Ising network of seven spins with a uniform cavity mode

With Pauli matrices X, Y, Z, and no cut-off on the quanta, whose energy is the unit,
H = h + a†a + gV(a + a†), g = 0.3,
h = 0.25(X₁ + X₂ + X₃ + X₄ + X₅ + X₆ + X₇) + Z₁Z₂ + Z₂Z₃ + Z₃Z₄ + Z₃Z₅ + Z₃Z₆ + Z₃Z₇ + Z₆Z₇,
V = X₁ + X₂ + X₃ + X₄ + X₅ + X₆ + X₇.
Enclose the lowest energy E.

Bounds are rounded outwards (lower ones down, upper ones up). Gaps come from the printed numbers.

h has the lowest level −5.486. With |A|² = A†A, dropping |a + gV|² leaves h − 0.09V² ≥ −7.596, where
V² = 7 + 2(X₁X₂ + X₁X₃ + X₁X₄ + X₁X₅ + X₁X₆ + X₁X₇ + X₂X₃ + X₂X₄ + X₂X₅ + X₂X₆ + X₂X₇ + X₃X₄ + X₃X₅ + X₃X₆ + X₃X₇ + X₄X₅ + X₄X₆ + X₄X₇ + X₅X₆ + X₅X₇ + X₆X₇).
The bound ignores the commutators
C = [h, V] = 2i(Y₁Z₂ + Z₁Y₂ + Y₂Z₃ + Z₂Y₃ + Y₃Z₄ + Z₃Y₄ + Y₃Z₅ + Z₃Y₅ + Y₃Z₆ + Z₃Y₆ + Y₃Z₇ + Z₃Y₇ + Y₆Z₇ + Z₆Y₇),
D = [V, C] = 8(Y₁Y₂ − Z₁Z₂ + Y₂Y₃ − Z₂Z₃ + Y₃Y₄ − Z₃Z₄ + Y₃Y₅ − Z₃Z₅ + Y₃Y₆ − Z₃Z₆ + Y₃Y₇ − Z₃Z₇ + Y₆Y₇ − Z₆Z₇),
C†C = 56 + 8(X₁X₂ + Y₁Y₃ + Z₁Z₃ + X₂X₃ + Y₂Y₄ + Z₂Z₄ + Y₂Y₅ + Z₂Z₅ + Y₂Y₆ + Z₂Z₆ + Y₂Y₇ + Z₂Z₇ + X₃X₄ + X₃X₅ + X₃X₆ + Y₃Y₆ + Z₃Z₆ + X₃X₇ + Y₃Y₇ + Z₃Z₇ + Y₄Y₅ + Z₄Z₅ + Y₄Y₆ + Z₄Z₆ + Y₄Y₇ + Z₄Z₇ + Y₅Y₆ + Z₅Z₆ + Y₅Y₇ + Z₅Z₇ + X₆X₇ + Y₆Y₇ + Z₆Z₇) + 8(Y₁Z₂Y₃Z₄ + Y₁Z₂Z₃Y₄ + Z₁Y₂Y₃Z₄ + Z₁Y₂Z₃Y₄ + Y₁Z₂Y₃Z₅ + Y₁Z₂Z₃Y₅ + Z₁Y₂Y₃Z₅ + Z₁Y₂Z₃Y₅ + Y₁Z₂Y₃Z₆ + Y₁Z₂Z₃Y₆ + Z₁Y₂Y₃Z₆ + Z₁Y₂Z₃Y₆ + Y₁Z₂Y₃Z₇ + Y₁Z₂Z₃Y₇ + Z₁Y₂Y₃Z₇ + Z₁Y₂Z₃Y₇ + Y₁Z₂Y₆Z₇ + Y₁Z₂Z₆Y₇ + Z₁Y₂Y₆Z₇ + Z₁Y₂Z₆Y₇ + Y₂Z₃Y₆Z₇ + Y₂Z₃Z₆Y₇ + Z₂Y₃Y₆Z₇ + Z₂Y₃Z₆Y₇ + Y₃Z₄Y₆Z₇ + Y₃Z₄Z₆Y₇ + Z₃Y₄Y₆Z₇ + Z₃Y₄Z₆Y₇ + Y₃Z₅Y₆Z₇ + Y₃Z₅Z₆Y₇ + Z₃Y₅Y₆Z₇ + Z₃Y₅Z₆Y₇).

Eigenstates have ⟨[H, Va]⟩ = ⟨(C − V)a − gV²⟩ = 0. Adding cg times this and its adjoint turns the square into |a + g(1 − c)V − gcC|², and leaves h − g²[(1 + c²)V² − c(1 − c)D + c²C†C]. Its lowest level, a lower bound on E for any c, is at least −7.508 at c = 0.03, −7.467 at 0.05, −7.426 at 0.1, −7.476 at 0.15 and −7.620 at 0.2 (near the best of eleven values tried, 50 ms in all). For c = 0.1 the operator is
h − 0.0909V² + 0.0081D − 0.0009C†C.

The adiabatic bound works with the coordinate q = (a + a†)/2 instead. The zero-point energy of an oscillator of frequency κ gives a†a ≥ (1 − κ²)q² − (1 − κ)/2, and what is left can be minimized at each q. The lowest level of h + 0.6qV is concave in q, so it lies above its chords, and its slope is at most 4.2 in size. At q = −2.8, −2.4, …, 2.8 it is at least −11.129, −9.663, −8.296, −7.096, −6.136, −5.438, −5.015, −5.487, −6.206, −7.188, −8.405, −9.782, −11.254, −12.784, −14.351. With κ = 0.05 the worst piece is −3.894 − 3.68q + 0.9975q² − 0.475, at q ≈ 1.845, so E ≥ −7.764. A finer and wider grid gives −7.755 at κ = 0.05, and a coherent state at q = 1.9 gives E ≤ −7.269.

Ritz gives −6.054 with 1 quantum, −6.446 with 2, −6.948 with 4, −7.288 with 8 and −7.3215274 with 16. From below, E ≥ x if every 128×128 pivot Fₙ = h + n − x − (n + 1)g²VFₙ₊₁⁻¹V is positive, where a completed square shows Fₙ ≥ n/2 for large n. With that and Ritz at 32 quanta, E is in [−7.3215323, −7.3215322] (0.6 s). Relative to the shift from h's level (≈ 1.84) the gaps are 15% (square), 5.7% (commutator) and 24% (adiabatic).

uncertified means | h | V² | D | C†C
lowest level at c = 0 | −4.31 | 36.45 | 38.30 | 104.67
at c = 0.1 | −4.13 | 38.35 | 35.31 | 107.57
Ritz state, with ⟨a†a⟩ ≈ 3.3 | −3.93 | 39.77 | 33.16 | 110.95

As g varies, with the lower bounds on the left:
g | square | commutator (c) | adiabatic (κ) | E | coherent state
0.075 | −5.556 | −5.541 (0.15) | −5.697 (0.8) | [−5.531, −5.530] | −5.522
0.15 | −5.799 | −5.736 (0.15) | −5.985 (0.5) | [−5.695, −5.694] | −5.656
0.225 | −6.370 | −6.236 (0.1) | −6.496 (0.2) | [−6.135, −6.134] | −6.050
0.3 | −7.596 | −7.426 (0.1) | −7.755 (0.05) | [−7.322, −7.321] | −7.269
0.45 | −12.401 | −12.279 (0.05) | −12.715 (0.05) | [−12.227, −12.226] | −12.212
0.6 | −19.827 | −19.746 (0.03) | −20.211 (0) | [−19.715, −19.714] | −19.703